Zero-point energy of FAsCl with the exact kinetic energy

In FAsCl, let ρ₁ and ρ₂ be the vectors from the central As to F and Cl, in units of 1.752 and 2.176 Å, and θ the angle between them. Put uᵢ = 1/|ρᵢ|, zᵢ = 1 − uᵢ and d = cos θ + 0.155. With the commonest isotopes and the centre of mass removed, in cm⁻¹,

H = −0.2891∇₁² − 0.1018∇₂² − (0.2707∇₁ + 0.218∇₂)² + V₁ + V₂ + (0.2891u₁² + 0.1018u₂²)(57900d² + 14200d³) + W,
V₁ = 306000z₁² − 369000z₁³ + 10000000z₁⁶,
V₂ = 277000z₂² − 395000z₂³ + 20000000z₂⁶,
W = 51000z₁z₂ − 1500z₁u₁d + 210z₂u₂d.

The potential was fitted to B3LYP/def2-TZVPP gradients near equilibrium, except for the sixth powers, which were added to keep each Vᵢ above most of its quadratic term. The rounded numbers define H. Bound the lowest of its levels E₀ ≤ E₁ ≤ … with zero angular momentum. All claims are about this model, not about experiment.

Bounds, including any figure marked "at least", are rounded outwards (lower ones down, upper ones up), and the coefficients of inequalities in the safe direction. Gaps and percentages come from the printed bounds.

Three steps lead to a solvable operator below H. The term with the sum of gradients is the central As atom's kinetic energy, which is nonnegative and is dropped. By Sturm's theorem V₁ ≥ 247000z₁² and V₂ ≥ 226000z₂². And completing squares, 51000z₁z₂ ≥ −20100z₁² − 32400z₂², −1500z₁u₁d ≥ −1630z₁² − 1200·0.2891u₁²d² and 210z₂u₂d ≥ −90.3z₂² − 1200·0.1018u₂²d².

At zero angular momentum ψ depends only on the lengths ρᵢ and on c = cos θ, and on ρ₁ρ₂ψ each −∇ᵢ² acts as −∂²/∂ρᵢ² + uᵢ²L², with L² = −∂_c(1 − c²)∂_c. What is left therefore separates, since both bonds see the same angular operator L² + 56700d² + 14200d³. Its lowest levels λ are at least 234.41, 703.47 and 1171.09, as found in Legendre polynomials with the potential among high degrees replaced by its minimum.

Each bond is then a Kratzer problem k(−∂²/∂ρ² + λu²) + Dz², with levels D(1 − g/n²) for g = D/k and n = v + ½ + √(g + λ + ¼), v = 0, 1, …. For As–F, k = 0.2891 and D = 247000 − 20100 − 1630 = 225270, so g ≈ 779211 and the lowest has n − √g ≈ 0.632907 and an energy of at least 322.68. For As–Cl, k = 0.1018 and D = 226000 − 32400 − 90.3 = 193509.7, so g ≈ 1900880 and the lowest has n − √g ≈ 0.585098 and an energy of at least 164.13. Adding the two bonds' energies at the same λ, for quanta (v₁, v₂, angular), gives E₀ ≥ 486.81 from (0, 0, 0), E₁ ≥ 669.7 from (0, 0, 1), E₂ ≥ 766.86 from (0, 1, 0) and E₃ ≥ 851.84 from (0, 0, 2) (300 ms).

That bound on E₀ is 152.6 under the best upper bound below, or 24% of E₀. In the best trial state below (uncertified), the central atom's kinetic energy accounts for 75.2 of it, the lowered stretching curves for 49.7 and the cross terms for 23.7; the other 4 is gained by relaxing the state.

Temple's inequality needs a bound on E₁ above E₀ ≈ 639.4, and 669.7 leaves a margin of only 30. Call the separable operator H₀. The levels of H₀ + t(H − H₀) rise with t, so a lower bound at one t holds at all larger t, and for H. If at some t a level's Ritz value is under the known bound on the next, Lehmann's method bounds that level and all lower ones from below. Starting from the separable state (0, 1, 0), with 520 functions (29 s):

t | known | Ritz value of the level beneath, at this t | new bounds
0.48 | E₂ ≥ 766.86 | 757.2 | E₁ ≥ 757.1

Now take ρ₁^920.1 exp(−919ρ₁) ρ₂^1363.2 exp(−1362ρ₂) (1 − cos θ)^118(1 + cos θ)^86 times a polynomial in ρ₁, ρ₂ and cos θ. All integrals are rational multiples of its norm (4.1 s). The Ritz energy ε is an upper bound, and with E₁ ≥ 757.1 and the variance σ², Temple's lower bound is ε − σ²/(757.1 − ε), provided that the denominator is positive.

degree | functions | ε | σ² | Temple's bound | gap/E₀
0 | 1 | 643 | 2954 | 617 | 4.1%
2 | 10 | 639.6 | 258.7 | 637.3 | 0.36%
4 | 35 | 639.366 | 7.224 | 639.304 | 0.0097%
6 | 84 | 639.3623 | 0.1305 | 639.3611 | 0.00019%
8 | 165 | 639.362241 | 0.002081 | 639.362222 | 3.0×10⁻⁶%
10 | 286 | 639.362240 | 4.152×10⁻⁵ | 639.362239 | 1.6×10⁻⁷%

So 639.362239 ≤ E₀ ≤ 639.362240 for FAsCl. The harmonic frequencies of this H are 666.11, 408.50 and 207.58, and half their sum, 641.095, is too high by at least 1.7. The best state has ⟨z₁⟩ = 0.00220, ⟨z₂⟩ = 0.00142 and ⟨d⟩ = −0.00086, uncertified.

Gaps and ratios use the printed bounds unless stated. Intermediate decimals and uncertified values are each rounded from full precision, but the half sum and the gain from relaxing use the printed ones. The final lower bound is the row of degree 10.